Grand potential of free fermions on the stacked honeycomb lattice at T = 1/4

The infinite stacked honeycomb lattice has sites A and B in each cell (r₁,r₂,r₃). The bonds are A–A(0,0,1), A–B, A–B(−1,0,0), A–B(0,−1,0), B–B(0,0,1) and their translates, where a bare letter means cell 0. Spinless fermions hop with the one-particle matrix h, whose elements are −1 on every bond, at zero chemical potential. With Boltzmann's constant 1, bound W = −T ln 2 − Ω, where Ω is the grand potential per site.

Bounds are rounded outwards (lower ones down, upper ones up), and the gaps between them come from the printed numbers.

Over h's eigenvalues ε, Ω = ⟨ε⟩/2 − T⟨ln 2cosh(ε/2T)⟩. So W is the mean of g(x) = (1/4) ln cosh(2√x) over the spectrum of x = h². As a sum of T ln(1 + x/ν²) over Matsubara frequencies ν, g has derivatives of alternating sign. The largest absolute row sum of h is 5, so x ≤ 25.

Summing the squares in a row of hᵏ gives the diagonal of h²ᵏ.
h²: 5×1² = 5; h⁴: 5² + 6×2² + 8×1² = 57; h⁶: 2×12² + 3×11² + 18×3² + 3×2² + 8×1² = 833; h⁸: 57² + 6×32² + 2×22² + 6×20² + 6×8² + 12×6² + 18×4² + 6×2² + 8×1² = 13897.

For k = 0, 1, …, the moments mₖ = ⟨xᵏ⟩ begin 1, 5, 57, 833, 13897, 252045, 4836405, 96586845. The means of (25 − x)xᵏ begin 20, 68, 592, 6928, 95380, 1464720.

A Gauss, Radau or Lobatto rule replaces the spectrum by a few weighted nodes with the same moments up to order K, fixing none, one or both ends of x's range as nodes. The others are the roots of a polynomial that is orthogonal under the weight which vanishes at those ends. The rule integrates a Hermite interpolant of g, whose remainder has one sign, so rules with a node at 0 give lower bounds and the others upper bounds.
K = 1: Lobatto gives (4/5) g(0) + (1/5) g(25), so W ≥ 0.465.
   Gauss gives g(5), so W ≤ 0.945.
K = 2: Radau gives (32/57) g(0) + (25/57) g(57/5), so W ≥ 0.664.
   Radau gives (25/27) g(17/5) + (2/27) g(25) ≈ 0.6934 + 0.1723, so W ≤ 0.866.
K = 3: Lobatto gives (451/925) g(0) + 0.4794 g(148/17) + (229/6925) g(25) ≈ 0 + 0.624 + 0.077, so W ≥ 0.701.
   Gauss, from the roots of 8x² − 137x + 229, gives 0.7664 g(1.877) + 0.2336 g(15.25) ≈ 0.393 + 0.416, so W ≤ 0.809.
K = 4: Radau, from the roots of 229x² − 5501x + 24560, gives 0.41156 g(0) + 0.46415 g(5.927) + 0.12429 g(18.09) ≈ 0 + 0.4846 + 0.2428, so W ≥ 0.727.
   Radau, from the roots of 451x² − 6144x + 7540, gives 0.6880 g(1.364) + 0.2934 g(12.26) + 0.01861 g(25) ≈ 0.2841 + 0.4628 + 0.0433, so W ≤ 0.791.
K = 5: Lobatto, from the roots of 7540x² − 149029x + 529236, gives 0.3714 g(0) + 0.44063 g(4.641) + 0.17653 g(15.124) + 0.011407 g(25) ≈ 0 + 0.3983 + 0.3127 + 0.0265, so W ≥ 0.737.
   Gauss, from the roots of 2527x³ − 75807x² + 529671x − 432347, gives 0.60298 g(0.9383) + 0.32287 g(9.1645) + 0.074149 g(19.90) ≈ 0.1907 + 0.4328 + 0.1525, so W ≤ 0.776.
K = 6: Radau, from the roots of 432347x³ − 15586880x² + 153486688x − 354639287, gives 0.3257 g(0) + 0.40044 g(3.336) + 0.22442 g(11.70) + 0.049428 g(21.02) ≈ 0 + 0.296 + 0.345 + 0.105, so W ≥ 0.746.
   Radau, from the roots of 1228607x³ − 31702780x² + 187308903x − 124037447, gives 0.5585 g(0.7561) + 0.3251 g(7.694) + 0.10911 g(17.354) + 0.007327 g(25) ≈ 0.1503 + 0.3945 + 0.2084 + 0.0170, so W ≤ 0.771.

Gaps are relative to the last row's midpoint, W ≈ 0.759, and some odd K are skipped.
K | W ≥ | W ≤ | gap/W
6 | 0.746 | 0.771 | 3.3%
7 | 0.750 | 0.766 | 2.1%
8 | 0.753 | 0.764 | 1.4%
10 | 0.7563 | 0.7609 | 0.61%
12 | 0.7576 | 0.7597 | 0.28%
14 | 0.75815 | 0.75913 | 0.13%
These rules and 14 exact moments took 0.2 s. The high-temperature series begins 5/2 − 19 + 13328/45 − 1889992/315 ≈ −5720, with growing terms. Over a range of T, K = 8 gives:
T | W ≥ | W ≤
1 | 0.462948 | 0.462957
1/2 | 0.63596 | 0.63692
1/4 | 0.753 | 0.764
1/8 | 0.816 | 0.844
1/16 | 0.848 | 0.887

Now reverse the hopping's sign on the B–B(0,0,1) bonds.
h²: 5×1² = 5; h⁴: 5² + 8×1² = 33; h⁶: 3×7² + 2×6² + 3×2² + 26×1² = 257.
The moments become 1, 5, 33, 257, 2233, 20925, …, first differing at m₂. With the same K for both models, it takes K = 3 to prove that this lowers Ω, by W ≥ 0.856 against the old bound, W ≤ 0.809.